Freezing one spin at a time: a lower bound for a C₁₂H₁₀ dianion with one square and one hexagon in the Hubbard model

The neutral parent is C₁₂H₁₀, with the SMILES C=C1C(=C)C2=CC(=C)C(=C)C=C12. Its 12 carbons, numbered in that order, have one π orbital each, and the 13 bonds are 1–2–3–4, 5–6–7–8, 9–10, 11–12, 2–12, 3–5, 5–12, 7–9 and 9–11. The Hamiltonian is H = −Σ tᵢⱼhᵢⱼ + U Σ nᵢ↑nᵢ↓, where hᵢⱼ = Σσ (c†ᵢσ cⱼσ + h.c.) hops along a bond. The hopping tᵢⱼ is 1.1 on 1–2, 3–4, 5–6, 7–8, 9–10 and 11–12, and 0.9 on the other bonds, with U = 2.

We bound E₀, the lowest energy of this finite lattice model with 14 π electrons, from below using only 12×12 matrices.

Bounds are rounded outwards (lower ones down, upper ones up), unless marked “about”. Gaps and percentages come from the printed numbers.

The Hückel levels are ±2.4265, ±1.8615, ±1.3425, ±0.9616, ±0.8497 and ±0.3576, so 14 free electrons close a shell below a gap of 0.4921. Minimizing the one-body part and the interaction separately gives about −10.88. From above, the best determinant found, which breaks spin symmetry with |n↑ − n↓| up to 0.30, gives −6.667 and a Lanczos vector of spin 0 over 627,264 determinants gives E₀ ≤ −7.427, a correlation energy of 0.760.

Every multiplet has a state with seven electrons of each spin. Write H = H↑ + H↓, where H↑ has the up spins' one-body terms and half of the interaction. The down electrons don't move in H↑ (a Falicov–Kimball model), so its minimum is found by freezing them on seven atoms, raising those by 1, and filling the lowest seven levels. H↓ has the same minimum. There are 792 patterns, in 396 symmetry classes, and all were bounded in interval arithmetic in 0.04 s. These are the lowest eight and the highest two. A bond is cut if just one of its ends holds a frozen electron.

frozen on | equivalent patterns | bonds cut | moving electrons there | energy ≥
{2, 3, 5, 6, 7, 9, 12} | 2 | 6 | 3.05 | −4.0447
{1, 2, 3, 5, 7, 9, 12} | 2 | 7 | 3.11 | −4.0307
{2, 3, 4, 5, 7, 9, 11} | 2 | 8 | 3.09 | −4.0063
{2, 3, 5, 7, 8, 9, 12} | 2 | 7 | 3.06 | −4.0057
{2, 3, 4, 5, 6, 7, 9} | 2 | 6 | 3.13 | −3.9899
{2, 3, 5, 6, 7, 9, 11} | 2 | 7 | 3.11 | −3.9864
{1, 3, 5, 6, 7, 9, 12} | 2 | 8 | 3.11 | −3.9771
{2, 4, 5, 6, 7, 9, 12} | 2 | 8 | 3.12 | −3.9738
{1, 4, 6, 7, 8, 10, 11} | 2 | 7 | 3.60 | −3.4742
{1, 4, 5, 6, 8, 10, 11} | 2 | 9 | 3.60 | −3.4570

With {2, 3, 5, 6, 7, 9, 12} frozen, the filled levels are −1.667, −1.219, −0.827, −0.555, −0.458, −0.043 and 0.724, and the next is 1.361. Before rounding, the filled levels add up to the table's first energy, so E₀ ≥ 2×(−4.0447) = −8.0894. That closes 81% of the distance from −10.88 to the upper bound and leaves 87% of the correlation energy.

Nothing yet makes the frozen and the moving electrons share one density, as the two spins do at Sᶻ = 0 in any multiplet. Adding Σ wᵢ(nᵢ↑ − nᵢ↓) to H↑ and subtracting it from H↓ leaves H unchanged, and keeps the halves mirror images. A moving electron now pays wᵢ and a frozen one −wᵢ. The table gives mean densities per spin and atom for the pattern above, each rounded on its own, and tuned values of w, with w₁ = 0.

equivalent atoms | frozen | moving | trial state | w
1, 4 | 0 | 0.78 | 0.58 | 0
2, 3 | 1 | 0.38 | 0.54 | −0.07
5, 12 | 1 | 0.46 | 0.57 | −0.06
6, 11 | 1/2 | 0.64 | 0.61 | −0.02
7, 9 | 1 | 0.41 | 0.56 | −0.08
8, 10 | 0 | 0.83 | 0.63 | 0.05

lowest patterns now | bonds cut | filled levels' sum ≥ | Σw over the pattern | energy ≥
{2, 4, 5, 7, 8, 9, 10} | 9 | −4.0152 | −0.19 | −3.8252
{2, 3, 5, 7, 8, 10, 12} | 7 | −4.0644 | −0.24 | −3.8244
{3, 5, 6, 8, 9, 10, 12} | 8 | −4.0138 | −0.19 | −3.8238
{2, 4, 5, 6, 8, 9, 10} | 10 | −3.9495 | −0.13 | −3.8195
{1, 2, 4, 5, 6, 7, 11} | 9 | −4.0685 | −0.25 | −3.8185
{2, 3, 4, 5, 6, 8, 9} | 8 | −4.0676 | −0.25 | −3.8176

So E₀ ≥ 2×(−3.8252) = −7.6504, and the gap shrinks by 66%, to 29% of the correlation energy. For other U and electron numbers N the same steps give:

U | N | a lowest pattern at w = 0 | bonds cut | E₀ ≥ | with tuned w | E₀ ≤ (determinant)
−4 | 14 | {2, 4, 5, 7, 8, 10, 11} | 12 | −35.732 | −35.624 | −33.419
0.5 | 14 | {1, 2, 3, 5, 7, 9, 12} | 7 | −13.052 | −12.897 | −12.819
4 | 14 | {2, 3, 5, 6, 7, 9, 12} | 6 | −2.479 | −1.880 | 0.495
8 | 14 | {2, 3, 5, 6, 7, 9, 12} | 6 | 7.056 | 7.816 | 10.757
16 | 14 | {2, 3, 5, 6, 7, 9, 12} | 6 | 24.110 | 24.772 | 27.580
2 | 12 | {2, 4, 5, 7, 10, 11} | 13 | −11.044 | −11.044 | −9.660
2 | 16 | {1, 2, 5, 6, 7, 9, 11, 12} | 4 | −4.038 | −3.518 | −2.576